Order of two Bloch levels at k = (0, 1) in a centred rectangular lattice with plane group c2mm

A particle in the infinite continuum has H = −∇² + V, with

V = 3 C₁ + 4 C₂
C₁ = cos x cos y
C₂ = cos 2x cos 2y

The coordinates are the phases bᵢ·r of the conventional cell's reciprocal basis, so ∇² = ∂x² + 0.75∂y², with energies in units of ħ²b₁²/2m. Reciprocal vectors G = (h, j) have integer entries with h + j even, and |G|² = h² + 0.75j².

At Bloch vector k = (0, 1), sector A is even under (x, y) → (−x, y), and odd under (x, −y). Sector B is even under (−x, y) and (x, −y). Bound their lowest levels, E_A and E_B, and Δ = E_B − E_A.

Bounds are rounded outwards (lower ones down, upper ones up). Percentages and bounds on Δ come from the printed numbers.

Term by term V ≥ −(3×1 + 4×1) = −7, and subdividing the cell proves V ≥ v = −4.29.

Sector A has symmetrized waves of kinetic energy 0.75, 4, 4.75, …, of which eight are needed.

function | kinetic energy t | mean square
f₁ = sin y | 0.75 | 1/2
f₂ = cos x sin 2y | 4 | 1/4
f₃ = cos 2x sin y | 4.75 | 1/4
f₄ = sin 3y | 6.75 | 1/2
f₅ = cos 2x sin 3y | 10.75 | 1/4
f₆ = cos 3x sin 2y | 12 | 1/4
f₇ = cos 4x sin y | 16.75 | 1/4
f₈ = cos 4x sin 3y | 22.75 | 1/4

C₁f₁ = (1/2) f₂
C₂f₁ = −(1/2) f₃ + (1/2) f₅
Vf₁ = 1.5 f₂ − 2 f₃ + 2 f₅
C₁f₃ = (1/4) f₂ + (1/4) f₆
C₂f₃ = −(1/4) f₁ + (1/4) f₄ − (1/4) f₇ + (1/4) f₈
Vf₃ = −f₁ + 0.75 f₂ + f₄ + 0.75 f₆ − f₇ + f₈

So f₁ has energy θ = 0.75, and squared couplings (after normalization) w₂ = 1.5²/2 = 1.125, w₃ = 2²/2 = 2 and w₅ = 2²/2 = 2. Orthogonal to f₁ and f₃, H ≥ t + v ≥ 4 − 4.29 = −0.29. So E = −1.42 is a lower bound if the Schur complement of H − E on f₁ and f₃ is nonnegative. Each other function lowers that by at most the product of its couplings over t + v − E, which leaves 1/2 × [[a, b], [b, c]], with
a = 2.17 − 1.125/1.13 − 2/7.88 ≥ 0.92
c = 3.085 − 0.28125/1.13 − 1/3.88 − 0.28125/9.13 − 0.5/13.88 − 0.5/19.88 ≥ 2.486
|b| = |−1 − 0.5625/1.13| ≤ 1.498
As a > 0 and ac ≥ b², E_A ≥ −1.42. From above, f₁ + u f₃ has energy (0.75 − 2 u + 2.375 u²)/(1 + 0.5 u²), and u = 0.45 gives E_A ≤ 0.31.

Sector B starts at t = 0.75, 1, 4, …, of which six are needed.

function | t | mean square
g₁ = cos y | 0.75 | 1/2
g₂ = cos x | 1 | 1/2
g₃ = cos x cos 2y | 4 | 1/4
g₄ = cos 2x cos y | 4.75 | 1/4
g₅ = cos 2x cos 3y | 10.75 | 1/4
g₆ = cos 3x cos 2y | 12 | 1/4

C₁g₁ = (1/2) g₂ + (1/2) g₃
C₂g₁ = (1/2) g₄ + (1/2) g₅
Vg₁ = 1.5 g₂ + 1.5 g₃ + 2 g₄ + 2 g₅
C₁g₂ = (1/2) g₁ + (1/2) g₄
C₂g₂ = (1/2) g₃ + (1/2) g₆
Vg₂ = 1.5 g₁ + 2 g₃ + 1.5 g₄ + 2 g₆

Here θ = 0.75, and w₂ = 1.5² = 2.25, w₃ = 1.5²/2 = 1.125, w₄ = 2²/2 = 2 and w₅ = 2²/2 = 2. Keeping g₁ and g₂, with E = −1.63 below 4 − 4.29:
a = 2.38 − 1.125/1.34 − 2/2.09 − 2/8.09 ≥ 0.336
c = 2.63 − 2/1.34 − 1.125/2.09 − 2/9.34 ≥ 0.385
|b| = |1.5 − 1.5/1.34 − 1.5/2.09| ≤ 0.338
As a > 0 and ac ≥ b², E_B ≥ −1.63. From above, g₁ + u g₂ has energy (0.75 + 3 u + u²)/(1 + u²), and u = −0.92 gives E_B ≤ −0.63.

So far −1.94 ≤ Δ ≤ 0.79, which leaves the order open. Now let P project on a sector's n functions of least kinetic energy, listed above or not. Ritz's upper bound ignores the rest. Schur's lower bound keeps the couplings to them, but lowers V to −4.29 among them. Aronszajn's lowers W = V + 4.29 ≥ 0 to WP(PWP)⁻¹PW, and also bounds the second level, which Temple's inequality needs.

sector | n | Ritz (upper) | Schur | Aronszajn | Temple | (upper − best lower)/splitting | time
A | 1 | 0.75 | −1.48 | −1.05 | no bound | 284% | 3 ms
A | 3 | −0.07 | −0.30 | −0.28 | −0.80 | 33% | 3 ms
A | 7 | −0.200 | −0.228 | −0.226 | −0.306 | 4.1% | 3 ms
A | 16 | −0.221644 | −0.221747 | −0.221744 | −0.222574 | 0.016% | 3 ms
A | 36 | −0.22173645 | −0.22173647 | −0.22173647 | −0.22173665 | 3.2×10⁻⁶% | 5 ms
B | 1 | 0.75 | −3.91 | −3.32 | no bound | 642% | 3 ms
B | 3 | −0.63 | −1.08 | −0.96 | −5.82 | 52% | 3 ms
B | 7 | −0.76 | −0.91 | −0.89 | −1.62 | 21% | 3 ms
B | 17 | −0.85481 | −0.85535 | −0.85534 | −0.86688 | 0.084% | 3 ms
B | 38 | −0.85529962 | −0.85529970 | −0.85529970 | −0.85530356 | 1.3×10⁻⁵% | 5 ms

Hence −0.63356325 ≤ Δ ≤ −0.63356315, and B is lower. Among all the levels at this k (uncertified), E_A is band 2 and E_B is band 1.

First-order perturbation theory gives Δ = 0, missing the splitting. Second order gives 0.75 − 1.125/3.25 − 2/4 − 2/10 ≈ −0.296 for A, which is provably too low, by about 12% of |Δ|. For B it gives 0.75 − 2.25/0.25 − 1.125/3.25 − 2/4 − 2/10 ≈ −9.296, which is provably too low, by about 1332% of |Δ|.

Against E_B ≈ −0.8553, at n = 7 the Ritz value, −0.7663, is 0.0890 too high and the Schur bound, −0.9010, is 0.0457 too low. The omitted part of the state has mean kinetic energy 12.2 and mean potential −0.2 (uncertified), where the bound assumes −4.29. Giving every omitted function the least of their kinetic energies, 12, makes the Schur bound −0.9051, which multiplies its error by 1.1. Using the floor −7 instead makes the Schur bound −0.9644, which multiplies its error by 2.4.